One biased qubit and two modes with longitudinal and quadrature coupling

With Pauli matrices X, Y, Z and untruncated oscillators a and b, in units of a's quantum,
H = 0.1X + a†a + 0.5b†b + Z(a + a†) + [0.4iYb† + h.c.].
Bound the ground energy E from below, by sums of squares and by constraints on the ground state's moments.

Bounds are rounded outwards (lower ones down, upper ones up). Gaps and percentages come from the printed numbers, unless stated otherwise.

H is real and commutes with X(−1)^(a†a + b†b). A Ritz state with up to 12 quanta gives E ≤ −1.0727968, which is S ≈ 0.973 below the uncoupled level at −0.100. Dropping the squares A†A with A = Z + a and 0.5A†A with A = 0.8iY + b leaves −1.32 + 0.1X, so E ≥ −1.4200, a gap of 0.36 S.

Any other squares A†A may be dropped too, if what remains acts on the qubit alone. Letting A combine a, a†, b, b† and qubit operators of the same symmetry gives −1.3230, closing 28% of that gap. Further terms in A, the best pair first:
Xa and Xa†: −1.1115, 89% closed (in their place, the pair with Xb would reach about −1.1287).
Xb and Xb†: −1.1023, 92% closed.

Pruned and rounded, such a certificate is H = R + Σ Qᵢⱼvᵢ†vⱼ, with Q positive semidefinite and given by its lower triangle:
v = (iY, Z, a, a†, b, b†, Xa, Xa†),
Q = [0.876; 0.06, 0.17; 0.005, 0.175, 0.191; 0.01, −0.006, −0.009, 0.005; 0.261, 0.037, −0.003, 0.033, 0.466; −0.139, −0.037, −0.033, 0.003, 0, 0.034; −0.744, −0.024, 0.01, 0.008, −0.003, 0.139, 0.76; −0.087, −0.019, −0.008, −0.01, −0.139, 0.003, 0.009, 0.044].
Expanding reproduces H's terms with oscillators, for example:
Za: 0.744 + 0.087 + 0.175 − 0.006 = 1
iYb: −0.261 − 0.139 = −0.4
a†a: 0.191 + 0.005 + 0.76 + 0.044 = 1
b†b: 0.466 + 0.034 = 0.5
iYa: −0.005 + 0.01 − 0.024 + 0.019 = 0
Zb: 0.037 − 0.037 = 0
a²: −0.009 + 0.009 = 0
ab: −0.033 + 0.033 = 0
b†a: −0.003 + 0.003 = 0
Xa²: −0.008 + 0.008 = 0
What remains is R = −1.129, so E ≥ −1.129. This short version closes 84% of the first gap.

Allowing every A that is linear in the oscillators is the same as minimizing ⟨H⟩ over moments of degree 2 with all ⟨A†A⟩ ≥ 0, and gives −1.1023. An eigenstate also has ⟨[H, O]⟩ = 0, which that optimum violates. Of the most violated cases, these four gain most, with shares from unrounded bounds:
[H, Za] = −1 − 0.2iYa − Za + 0.8(Xab − Xb†a) has the mean 0.15. Imposed alone, it closes 37% of what is left.
[H, iYa] = X − iYa − 0.2Za + 2(Xa² + Xa†a) has the mean −0.043. Imposed alone, it closes under 1% of what is left.
[H, iYb] = 0.4 − 0.5iYb − 0.2Zb + 2(Xab + Xa†b) has the mean −0.015. Imposed alone, it closes under 1% of what is left.
[H, Zb] = −0.4X − 0.2iYb − 0.5Zb + 0.8(Xb² − Xb†b) has the mean 0.0093. Imposed alone, it closes under 1% of what is left.
A ground state has ⟨O†[H, O]⟩ ≥ 0 as well, since O cannot lower its energy. The cases that limit the fourth moments are
O = a²: ⟨2Za†²a + 2a†²a²⟩ ≤ 0.
O = ab: ⟨0.4iYa†b†a + Za†b†b + 1.5a†b†ab⟩ ≤ 0.
O = b²: ⟨0.8iYb†²b + b†²b²⟩ ≤ 0.

In the table O runs over the products whose commutator fits the degree, and ⟨Oᵢ†[H, Oⱼ]⟩ is a positive matrix.
constraints | moments | lower bound | gap/S | time
degree 2: squares | 17 | −1.1023 | 0.030 | 8 ms
and [H, O] | 17 | −1.0866 | 0.014 | 9 ms
and O†[H, O] | 17 | −1.0866 | 0.014 | 10 ms
degree 4: squares alone | 75 | −1.1023 | 0.030 | 30 ms
and O†[H, O] for O = a², ab, b² | 75 | −1.0746 | 0.0019 | 30 ms
and [H, O] | 75 | −1.0739 | 0.0011 | 30 ms
and O†[H, O] | 75 | −1.0727993 | 2.6e-6 | 50 ms
Squares of degree 4 alone gain nothing, as their quartic terms cannot cancel. The solver's residuals are bounded with the ground state's ‖aᵏψ‖ ≤ 1 and ‖bᵏψ‖ ≤ 0.8ᵏ, which follow from taking those powers for O. Maximizing ⟨H⟩ under the last row's constraints gives E ≤ −1.057 with no trial state.

With ⟨H⟩ held below the Ritz bound, the sixth row encloses these moments of the equal mixture of ground states:
moment | first row's optimum (uncertified) | proved
⟨X⟩ | −0.143 | [−0.21, −0.18]
⟨Za⟩ | −0.915 | [−0.898, −0.888]
⟨iYb⟩ | 0.246 | [0.162, 0.172]
⟨a²⟩ | 0.915 | [0.888, 0.898]
⟨a†a⟩ | 0.866 | [0.82, 0.85]
⟨b†b⟩ | 0.148 | [0.05, 0.07]